Lowest level of a quantum-well structure with 100 meV barriers

In this cross-section the outer rectangles reach to infinity. The inner columns are 4, 6 and 8 nm wide, and the inner rows, from the top, 5, 5 and 8 nm high.

  1   [2]   3    4    5
  6   [7]  [8]  [9]  10
[11] [12] [13] [14]  15
 16   17  [18] [19]  20
 21   22  [23]  24   25

Brackets mark the well material, with V = 0 and effective mass m = 0.35. Elsewhere V = 100 meV and m = 0.4. Bound the lowest level E of −∇·c∇ + V in the plane, where c = (38.1/m) meV·nm², and its binding energy below the continuum of the quantum wells. Where is the coarse lower bound's slack?

Bounds, including those on the binding energy, are rounded outwards (lower ones down, upper ones up). Gaps and binding energies come from the printed bounds.

In meV and nm, c = 108.9 in the well and 95.25 outside. Motion along any one column or row costs at least that line's one-dimensional lowest level ε.

line | well widths | ε ≥
column 1, 6, 11, 16, 21 | 5 nm | 20.2
column 2, 7, 12, 17, 22 | unbounded | 0
column 3, 8, 13, 18, 23 | unbounded | 0
column 4, 9, 14, 19, 24 | 18 nm | 2.6
column 5, 10, 15, 20, 25 | no well | 100
row 1, 2, 3, 4, 5 | 4 nm | 26.9
row 6, 7, 8, 9, 10 | 18 nm | 2.6
row 11, 12, 13, 14, 15 | unbounded | 0
row 16, 17, 18, 19, 20 | 14 nm | 4
row 21, 22, 23, 24, 25 | 6 nm | 15.6

The outermost lines put the continuum's edge between 15.6848 and 15.6849. With ε as the potential along the other axis, and the smaller c throughout, the adiabatic bound is E ≥ 2.8 by columns and 3.7 by rows. Hard walls around a 14×18 nm rectangle give E ≤ 108.9×65π²/7938 ≤ 8.9, already a bound state.

Hersch's method gives each shared border its own number p, and adds p∫ψ² over that border to the energy on one side and −p∫ψ² on the other, which changes nothing in total. Each rectangle then separates into intervals with these Robin coefficients at their ends (c∂ψ/∂n + pψ = 0), and E is at least the lowest rectangle's level. The table gives each interval's two coefficients and its ground state, with rounded constants and coordinates measured within the rectangle, and adds up the exact levels, each rounded down.

rectangle | x ends: ground state | y ends: ground state | level ≥
1 | (open, −94.4): exp(0.991x) | (−8.2, open): exp(−0.0861y) | 100 − 93.6 − 0.8 = 5.6
2 | (94.4, 24.5): sin(0.409x + 0.44) | (−36.9, open): exp(−0.339y) | 18.1 − 12.6 = 5.5
3 | (−24.5, −8.4): cosh(0.289(6−x) − 0.32) | (−90.7, open): exp(−0.952y) | 100 − 8.0 − 86.4 = 5.6
4 | (8.4, 72.1): sin(0.212(8−x) + 0.27) | (−96.9, open): exp(−1.02y) | 100 + 4.2 − 98.6 = 5.6
5 | (−72.1, open): exp(−0.757x) | (−61.5, open): exp(−0.646y) | 100 − 54.6 − 39.8 = 5.6
6 | (open, −81.7): exp(0.858x) | (−47.5, 8.2): cosh(0.503(5−y) + 0.17) | 100 − 70.1 − 24.2 = 5.7
7 | (81.7, −11.8): sin(0.204x + 0.27) | (−10.8, 36.9): sin(0.101(5−y) + 0.29) | 4.5 + 1.1 = 5.6
8 | (11.8, 1.9): cos(0.135x − 0.68) | (−9.3, 90.7): sin(0.184(5−y) + 0.22) | 1.9 + 3.6 = 5.5
9 | (−1.9, 95.4): sin(0.160(8−x) + 0.18) | (−11.5, 96.9): sin(0.163(5−y) + 0.18) | 2.7 + 2.8 = 5.5
10 | (−95.4, open): exp(−1.00x) | (−11.5, 61.5): sin(0.119(5−y) + 0.18) | 100 − 95.6 + 1.3 = 5.7
11 | (open, −35.2): exp(0.323x) | (94.5, 47.5): sin(0.396y + 0.43) | −11.4 + 17.0 = 5.6
12 | (35.2, −20.8): sinh(0.157x + 0.53) | (51, 10.8): sin(0.276y + 0.53) | −2.7 + 8.3 = 5.6
13 | (20.8, 0.2): cos(0.152x − 0.90) | (7.4, 9.3): cos(0.170y − 0.38) | 2.5 + 3.1 = 5.6
14 | (−0.2, 96): sin(0.171(8−x) + 0.19) | (2.3, 11.5): cos(0.150y − 0.14) | 3.1 + 2.4 = 5.5
15 | (−96, open): exp(−1.01x) | (2.2, 11.5): cos(0.159y − 0.14) | 100 − 96.8 + 2.4 = 5.6
16 | (open, −7): exp(0.0735x) | (0.1, −94.5): cosh(0.992y + 0.0011) | 100 − 0.6 − 93.8 = 5.6
17 | (7, −79.7): cosh(0.838x + 0.088) | (0.5, −51): cosh(0.536y + 0.0098) | 100 − 67.0 − 27.4 = 5.6
18 | (79.7, 0.8): sin(0.219x + 0.29) | (28, −7.4): sin(0.0638y + 0.24) | 5.2 + 0.4 = 5.6
19 | (−0.8, 95.9): sin(0.167(8−x) + 0.19) | (83.8, −2.3): sin(0.155y + 0.20) | 3.0 + 2.6 = 5.6
20 | (−95.9, open): exp(−1.01x) | (92.6, −2.2): sin(0.158y + 0.16) | 100 − 96.6 + 2.3 = 5.7
21 | (open, −94.8): exp(0.995x) | (open, −0.1): exp(0.00105y) | 100 − 94.4 − 0.1 = 5.5
22 | (94.8, −94.8): exp(0.995x) | (open, −0.5): exp(0.00525y) | 100 − 94.4 − 0.1 = 5.5
23 | (94.8, 44.2): sin(0.344x + 0.38) | (open, −28): exp(0.257y) | 12.8 − 7.3 = 5.5
24 | (−44.2, 20.2): cosh(0.464(8−x) + 0.49) | (open, −83.8): exp(0.880y) | 100 − 20.6 − 73.8 = 5.6
25 | (−20.2, open): exp(−0.212x) | (open, −92.6): exp(0.972y) | 100 − 4.3 − 90.1 = 5.6

Hence E ≥ 5.5, set by rectangles 2, 8, 9, 14, 21, 22 and 23. Subdividing tightens this. Each row below uses the optimal p on its grid for the lower bound, and Rayleigh–Ritz with piecewise biquadratic functions for the upper one. Those end in exponential tails.

parts per inner side | per open side | numbers p | lower | upper | gap/binding | time
1 | 1 | 40 | 5.652 | 6.026 | 3.8% | 8 ms
2 | 2 | 180 | 5.731 | 5.810 | 0.80% | 30 ms
4 | 4 | 760 | 5.769 | 5.791 | 0.22% | 80 ms
8 | 8 | 3120 | 5.7823 | 5.7876 | 0.054% | 0.4 s
16 | 17 | 13284 | 5.7860 | 5.7873 | 0.013% | 3.2 s

It binds by 9.8975 to 9.8989 meV (the table divides by the first), where the adiabatic bound allows 12.0 and the certificate 10.2.

With undivided rectangles, the best p makes all 25 levels equal, and their Lagrange multipliers act as probabilities. On the best trial state the 25 inequalities have a total slack of 5.7873 − 5.652 ≈ 0.14. The shares, uncertified, are:

rectangle | multiplier | trial probability | slack
14 | 20.5% | 21.5% | 0.9%
13 | 21.1% | 21.2% | 20.5%
19 | 18.9% | 18.9% | 3.8%
18 | 15.8% | 15.4% | 17.7%
8 | 8.9% | 8.8% | 3.7%
9 | 7.0% | 7.6% | 0.1%
12 | 3.4% | 2.9% | 8.8%
7 | 2.1% | 1.8% | 2.5%
23 | 0.9% | 0.6% | 4.2%
11 | 0.4% | 0.3% | 1.3%
17 | 0.2% | 0.3% | 20.5%
3 | 0.1% | 0.1% | 2.7%
24 | 0.1% | 0.1% | 8.0%
2 | 0.2% | 0.1% | 1.4%
6 | 0.1% | 0.1% | 2.6%
the other ten together | 0.3% | 0.3% | 1.3%